From DQG towards DQG+T1+T2, one inequality at a time: SnF₂, (8e, 7o)

The model geometry is C2v, with these bond lengths in Å: each Sn–F 1.95. Angle: F1–Sn–F2 96°. H is the Coulomb Hamiltonian of 8 electrons in the 7 natural orbitals of a ¹A₁ CASSCF/def2-SVP (core potential on Sn) solution, with 16 inner orbitals (8 a₁, 1 a₂, 2 b₁, 5 b₂) kept full. This finite model is defined by its integrals in double precision, and its lower bounds say nothing about the continuum.

Orbitals (C2v labels; main atomic weights; outer means beyond the valence shells):
1 (b₁): π(Sn–F); F 2p 92%
2 (a₂): nonbonding π; F 2p 100%
3 (a₁): σ(Sn–F); F 2p 77%, Sn 5p 16%
4 (b₂): σ(Sn–F); F 2p 85%, Sn 5p 8%
5 (a₁): partly outer
6 (b₂), 7 (b₁): partly outer F p

The determinant Φ with occupations |2222000⟩ lies at −412.1293 hartree. E is H's lowest singlet eigenvalue, in millihartree (mEh) from there, and −E will be called the correlation energy. Starting from the DQG lower bound, how much does each short violated inequality of type T1 or T2 buy?

Energy bounds are rounded outwards (lower ones down, upper ones up). The gaps and percentages that follow come from the printed numbers.

⟨H⟩ is linear in the one- and two-electron density matrices (the moments), so its minimum under conditions that every state obeys is a lower bound, here certified in interval arithmetic. The minimizing moments are called the optimum. With annihilators a, occupations n = a†a and their total N, ⟨B†B⟩ ≥ 0 for any linear combination B of monomials aa (D), a†a† (Q) or a†a (G). For aaa (T1) or a†aa (T2), the three-electron terms cancel in ⟨B†B + BB†⟩ ≥ 0. The moments are spin-invariant, and obey the sum rules ⟨X(N − 8)⟩ = ⟨XS_z⟩ = 0 for X = 1 or a†a.

Full CI (136 ¹A₁ functions) gives a state Ψ with the leading weights |2222000⟩ 0.971, |2211110⟩ 0.0070, |2121101⟩ 0.0038, |1212101⟩ 0.0029, |2112011⟩ 0.0026, |1221011⟩ 0.0025 and occupations 1.992, 1.990, 1.980, 1.978, 0.024, 0.018, 0.017. Ψ proves E ≤ −72.3180 and is numerically exact, so a lower bound's gap to that is its own slack. DQG gives E ≥ −75.10, a gap of 3.8% of the correlation energy, and DQG+T1+T2 gives E ≥ −72.3818 (0.088%, in 1.0 s). Each step below finds a few monomials that expose a violation in the last optimum, imposes the condition on all their combinations (a small block of its matrix), and minimizes again. Progress is given as a share of the way from DQG to DQG+T1+T2. Moments are uncertified, and those of the DQG optimum include the occupations 1.990, 1.989, 1.979, 1.977, 0.029, 0.018, 0.017.

Step 1. The optimum violates T2 on orbitals 3, 4 [σ(Sn–F)], 5 [partly outer] and 6, 7 [partly outer F p]. Take B₁ = a†₇↑a₅↑a₃↑ and B₂ = a†₇↑a₆↑a₄↑ (braces are anticommutators).
rounded mean of | Ψ | DQG
{B₁†, B₁} = n₃↑n₅↑(1−n₇↑) + (1−n₃↑)(1−n₅↑)n₇↑ = n₇↑ + n₃↑n₅↑ − n₃↑n₇↑ − n₅↑n₇↑ | 0.0061 | 0.0082
{B₂†, B₂} = n₄↑n₆↑(1−n₇↑) + (1−n₄↑)(1−n₆↑)n₇↑ | 0.0049 | 0.0020
{B₁†, B₂} = [(1−n₇↑) + n₇↑]a†₃↑a†₅↑a₆↑a₄↑ = a†₃↑a†₅↑a₆↑a₄↑ | 0.0051 | 0.0050
In the last column the cross term's size exceeds the Cauchy–Schwarz limit √(0.0082×0.0020) = 0.0040. For B = B₁ − 2B₂, ⟨B†B + BB†⟩ = 0.0082 + 4×0.0020 − 4×0.0050 = −0.0038, against 0.0053 in Ψ. Then E ≥ −74.98, up by 0.12, and 4.4% of the way.

Step 2. The optimum violates T1 on orbitals 1 [π(Sn–F)], 2 [nonbonding π] and 7 [partly outer F p]. For B = a₇↑a₂↑a₁↑, {B†, B} = n₁↑n₂↑n₇↑ + (1−n₁↑)(1−n₂↑)(1−n₇↑) = 1 − n₁↑ − n₂↑ − n₇↑ + n₁↑n₂↑ + n₁↑n₇↑ + n₂↑n₇↑ has the mean 0.0002 in Ψ, but −0.0005 in that optimum. Then E ≥ −74.94, up by 0.04, and 5.9% of the way.

Step 3. The optimum violates T2 on orbitals 1 [π(Sn–F)], 2 [nonbonding π] and 7 [partly outer F p]. Take B₁ = a†₇↓a₂↑a₁↑ and B₂ = a†₂↓a₇↑a₁↑.
rounded mean of | Ψ | after step 2
{B₁†, B₁} = n₁↑n₂↑(1−n₇↓) + (1−n₁↑)(1−n₂↑)n₇↓ = n₇↓ + n₁↑n₂↑ − n₁↑n₇↓ − n₂↑n₇↓ | 0.9853 | 0.9879
{B₂†, B₂} = n₁↑(1−n₂↓)n₇↑ + (1−n₁↑)n₂↓(1−n₇↑) | 0.0016 | 0.0018
{B₁†, B₂} = −[n₁↑ + (1−n₁↑)]a†₂↑a†₂↓a₇↓a₇↑ = −a†₂↑a†₂↓a₇↓a₇↑ | 0.0366 | 0.0469
In the last column the cross term's size exceeds the Cauchy–Schwarz limit √(0.9879×0.0018) = 0.0422. For B = B₁ − 17B₂, ⟨B†B + BB†⟩ = 0.9879 + 289×0.0018 − 34×0.0469 = −0.0865, against 0.2033 in Ψ. Then E ≥ −74.93, up by 0.01, and 6.3% of the way.

Step 4. The optimum violates T1 on orbitals 3 [σ(Sn–F)], 5 [partly outer] and 6 [partly outer F p]. For B = a₆↑a₅↑a₃↑, {B†, B} = n₃↑n₅↑n₆↑ + (1−n₃↑)(1−n₅↑)(1−n₆↑) = 1 − n₃↑ − n₅↑ − n₆↑ + n₃↑n₅↑ + n₃↑n₆↑ + n₅↑n₆↑ has the mean 0.0001 in Ψ, but −0.0003 in that optimum. Then E ≥ −74.93, with no visible gain.

Step 5. The optimum violates T2 on orbitals 1 [π(Sn–F)], 2 [nonbonding π], 3 [σ(Sn–F)], 5 [partly outer] and 6, 7 [partly outer F p]. Take B₁ = a†₃↓a₂↑a₁↑, B₂ = a†₆↓a₇↑a₁↑ and B₃ = a†₅↓a₇↑a₂↑.
rounded mean of | Ψ | after step 4
{B₁†, B₁} = n₁↑n₂↑(1−n₃↓) + (1−n₁↑)(1−n₂↑)n₃↓ = n₃↓ + n₁↑n₂↑ − n₁↑n₃↓ − n₂↑n₃↓ | 0.00822 | 0.00934
{B₂†, B₂} = n₁↑(1−n₆↓)n₇↑ + (1−n₁↑)n₆↓(1−n₇↑) | 0.00397 | 0.00293
{B₃†, B₃} = n₂↑(1−n₅↓)n₇↑ + (1−n₂↑)n₅↓(1−n₇↑) | 0.00300 | 0.00272
{B₁†, B₂} = [n₁↑ + (1−n₁↑)]a†₂↑a†₆↓a₇↑a₃↓ = a†₂↑a†₆↓a₇↑a₃↓ | −0.00277 | −0.00281
{B₁†, B₃} = −[n₂↑ + (1−n₂↑)]a†₁↑a†₅↓a₇↑a₃↓ = −a†₁↑a†₅↓a₇↑a₃↓ | 0.00282 | 0.00310
{B₂†, B₃} = −[n₇↑ + (1−n₇↑)]a†₁↑a†₅↓a₆↓a₂↑ = −a†₁↑a†₅↓a₆↓a₂↑ | 0.00101 | 0.00152
For B = B₁ + 2B₂ − 2B₃, the last column gives ⟨B†B + BB†⟩ = 0.00934 + 4×0.00293 + 4×0.00272 − 4×0.00281 − 4×0.00310 − 8×0.00152 = −0.00386, against 0.00566 in Ψ. Then E ≥ −74.91, up by 0.02, and 7.0% of the way.

Step 6. The optimum violates T1 on orbitals 1 [π(Sn–F)], 2 [nonbonding π], 3 [σ(Sn–F)], 5 [partly outer] and 7 [partly outer F p]. Take B₁ = a₃↓a₂↑a₁↑ and B₂ = a₇↑a₅↓a₂↑.
rounded mean of | Ψ | after step 5
{B₁†, B₁} = n₁↑n₂↑n₃↓ + (1−n₁↑)(1−n₂↑)(1−n₃↓) = 1 − n₁↑ − n₂↑ − n₃↓ + n₁↑n₂↑ + n₁↑n₃↓ + n₂↑n₃↓ | 0.9829 | 0.9830
{B₂†, B₂} = n₂↑n₅↓n₇↑ + (1−n₂↑)(1−n₅↓)(1−n₇↑) | 0.0012 | 0.0003
{B₁†, B₂} = −[n₂↑ + (1−n₂↑)]a†₁↑a†₃↓a₇↑a₅↓ = −a†₁↑a†₃↓a₇↑a₅↓ | −0.0295 | −0.0265
In the last column the cross term's size exceeds the Cauchy–Schwarz limit √(0.9830×0.0003) = 0.0172. For B = B₁ + 26B₂, ⟨B†B + BB†⟩ = 0.9830 + 676×0.0003 − 52×0.0265 = −0.1922, against 0.2601 in Ψ. Then E ≥ −74.90, up by 0.01, and 7.4% of the way.

Step 7. The optimum violates T1 on orbitals 1 [π(Sn–F)], 2 [nonbonding π], 4 [σ(Sn–F)], 5 [partly outer] and 7 [partly outer F p]. Take B₁ = a₄↓a₂↑a₁↑ and B₂ = a₇↑a₅↓a₁↑.
rounded mean of | Ψ | after step 6
{B₁†, B₁} = n₁↑n₂↑n₄↓ + (1−n₁↑)(1−n₂↑)(1−n₄↓) = 1 − n₁↑ − n₂↑ − n₄↓ + n₁↑n₂↑ + n₁↑n₄↓ + n₂↑n₄↓ | 0.9824 | 0.9829
{B₂†, B₂} = n₁↑n₅↓n₇↑ + (1−n₁↑)(1−n₅↓)(1−n₇↑) | 0.0014 | 0.0008
{B₁†, B₂} = [n₁↑ + (1−n₁↑)]a†₂↑a†₄↓a₇↑a₅↓ = a†₂↑a†₄↓a₇↑a₅↓ | −0.0332 | −0.0350
In the last column the cross term's size exceeds the Cauchy–Schwarz limit √(0.9829×0.0008) = 0.0280. For B = B₁ + 21B₂, ⟨B†B + BB†⟩ = 0.9829 + 441×0.0008 − 42×0.0350 = −0.1343, against 0.2054 in Ψ. Then E ≥ −74.89, up by 0.01, and 7.7% of the way.

Step 8. The optimum violates T1 on orbitals 1 [π(Sn–F)], 2 [nonbonding π], 5 [partly outer] and 6, 7 [partly outer F p]. Take B₁ = a₇↑a₅↓a₁↑ and B₂ = a₇↑a₆↓a₂↑.
rounded mean of | Ψ | after step 7
{B₁†, B₁} = n₁↑n₅↓n₇↑ + (1−n₁↑)(1−n₅↓)(1−n₇↑) = 1 − n₁↑ − n₅↓ − n₇↑ + n₁↑n₅↓ + n₁↑n₇↑ + n₅↓n₇↑ | 0.00142 | 0.00124
{B₂†, B₂} = n₂↑n₆↓n₇↑ + (1−n₂↑)(1−n₆↓)(1−n₇↑) | 0.00101 | 0.00084
{B₁†, B₂} = [n₇↑ + (1−n₇↑)]a†₁↑a†₅↓a₆↓a₂↑ = a†₁↑a†₅↓a₆↓a₂↑ | −0.00101 | −0.00129
In the last column the cross term's size exceeds the Cauchy–Schwarz limit √(0.00124×0.00084) = 0.00102. For B = B₁ + B₂, ⟨B†B + BB†⟩ = 0.00124 + 0.00084 − 2×0.00129 = −0.00050, against 0.00041 in Ψ. Then E ≥ −74.88, up by 0.01, and 8.1% of the way.

Some later steps, taken in the same way:
step | type | the block's lowest eigenvalue | E ≥ | of the way | gap over −E
10 | T2 | −0.00034 | −74.86 | 8.8% | 3.5%
15 | T2 | −0.00014 | −74.76 | 13% | 3.4%
20 | T2 | −0.00040 | −74.65 | 17% | 3.2%
30 | T2 | −0.00032 | −74.32 | 29% | 2.8%
40 | T2 | −0.000094 | −74.24 | 32% | 2.7%

At step 10, withdrawing the block of step 1, 2, 3, 4, 5, 6, 7 or 8 would cost 0.06, 0.02, under 0.01, 0.01, 0.05, under 0.01, under 0.01 or 0.01 mEh. After step 40, the whole matrices still have an eigenvalue of −0.0010 in T1 and −0.0019 in T2.